Sum-rule bounds on the polarizability of HCCLi

HCCLi is linear, in the order H–C–C′–Li along z. It has C–H = 1.08 Å, C–C′ = 1.23 Å and C′–Li = 1.88 Å. Ĥ is the Coulomb Hamiltonian of 8 electrons (8 more are frozen) in 8 orbitals: 5σ² 6σ² 1π⁴ of Hartree–Fock (RHF) in aug-cc-pVDZ, and the 4 virtual combinations spanning their coupled response to an electric field along z. Its rounded integrals define a finite-basis problem, not the continuum one. Energies are in Eh, with totals counted from E(RHF) = −83.708 Eh. The Fock levels are 5σ −0.659 (57% on C), 6σ −0.426 (75% on C′), 1π −0.323 (52% on C), v₁ 0.141, v₂ 0.223 (76% on Li) and v₃ 0.332. Percentages are uncertified weights of orbitals on atoms and, below, of vectors in excitations i → a of the RHF determinant (only the largest are listed).

ψ is the lowest of 492 ¹A₁ states (in C₂v). An excited state n, at ω above it, has strength s = |⟨n|Z|ψ⟩|², where Z sums the electrons' coordinates. Bound α_zz = 2Σs/ω in atomic units, from the sums m_k = Σsωᵏ, which are expectation values in ψ, and a sharp floor under ω. Bounds are rounded outwards. Widths are taken from the printed bounds; other table entries, intermediate steps and diagnostics use unrounded values.

Z takes ψ into 491 excited ¹A₁ states, as 62% 1π → v₁, 18% 6σ → v₂ and 13% 5σ → v₃. The lowest (97% 1π → v₁) has ω ≥ Δ = 0.220. Both ψ and Δ come from an untimed diagonalization, and are then verified. The sums are m₀ = 7.79768, m₁ = 2.97308, m₂ = 1.26605 and m₃ = 0.634138. Putting every ω at Δ gives Unsöld's α_zz ≤ 2m₀/Δ = 15.595/0.220 ≈ 70.9. The mean is a₁ = m₁/m₀ = 0.38128, so by convexity α_zz ≥ 15.595/0.38128 ≈ 40.9. With the variance b₁² = m₂/m₀ − a₁² ≈ 0.01699, the worst case is a 2×2 matrix with elements a₁, b₁ and a* that has one level at Δ. That needs a* = 0.220 + 0.01699/(0.38128 − 0.220) ≈ 0.3253, so α_zz ≤ 15.595/(0.38128 − 0.01699/0.3253) ≈ 47.4. From m₃ the true element is a₂ ≈ 0.7617, and 15.595/(0.38128 − 0.01699/0.7617) ≈ 43.44 is a lower bound again. In general the sums through m_2k fix k Lanczos steps, and α_zz = 2m₀/(a₁ − b₁²/(a₂ − b₂²/…)). As the derivatives of 1/ω alternate in sign, this is too low when cut off after a_k (Gauss), and too high when closed by the a* that puts a pole at Δ (Radau):
k | a_k | b_k | a* | α_zz ≥ | ≤ | width/middle
1 | 0.3813 | 0.1303 | 0.3253 | 40.9 | 47.4 | 15%
2 | 0.7617 | 0.2595 | 0.3743 | 43.44 | 44.30 | 2.0%
3 | 1.326 | 0.4754 | 0.4575 | 43.63 | 43.77 | 0.32%
4 | 1.578 | 0.7228 | 0.6863 | 43.663 | 43.695 | 0.073%
5 | 1.838 | 0.9105 | 0.9400 | 43.6703 | 43.6803 | 0.023%

The 5 steps take 2 ms. At k = 2, Gauss puts the rounded strengths 7.115 at 0.341 and 0.683 at 0.802, and Radau 1.137 at 0.220, 6.303 at 0.380 and 0.358 at 0.917. The uncertified spectrum's main lines are 6.01 at 0.328 (91% 1π → v₁), 0.794 at 0.391 (86% 6σ → v₂) and 0.274 at 0.691 (46% 5σ → v₃). Radau's pole at Δ gives 23% of its bound, but that level is dark. The upper side has 73% of the unrounded slack. The oscillator strengths sum to 2m₁ = 5.95, against 8 active electrons.

For comparison, coupled Hartree–Fock with all electrons and all of aug-cc-pVDZ gives α_zz = 43.6 (uncertified). At a frequency ν < 0.220, 2/ω becomes 1/(ω − ν) + 1/(ω + ν). At k = 5, the ν² coefficient of α_zz lies in [374.7, 376.6], and α_zz(ν) in:
ν | k = 1 | k = 2 | k = 5
0.066 | [42.1, 50.6] | [45.0, 46.4] | [45.369, 45.389]
0.13 | [46.2, 64.0] | [50.5, 54.3] | [51.137, 51.228]
0.2 | [56.4, 184.8] | [65.4, 106.3] | [67.1, 68.9]

Changing C′–Li from 1.88 Å, with new orbitals:
C′–Li | Δ | m₀ | a₁ | b₁ | α_zz at k = 1 | at k = 5
1.60 Å | 0.221 | 7.515 | 0.3877 | 0.131 | [38.7, 44.9] | [41.370, 41.382]
2.20 Å | 0.220 | 8.225 | 0.3680 | 0.133 | [44.6, 52.1] | [48.0401, 48.0481]

So α_zz rises at each step from 1.60 Å to 2.20 Å.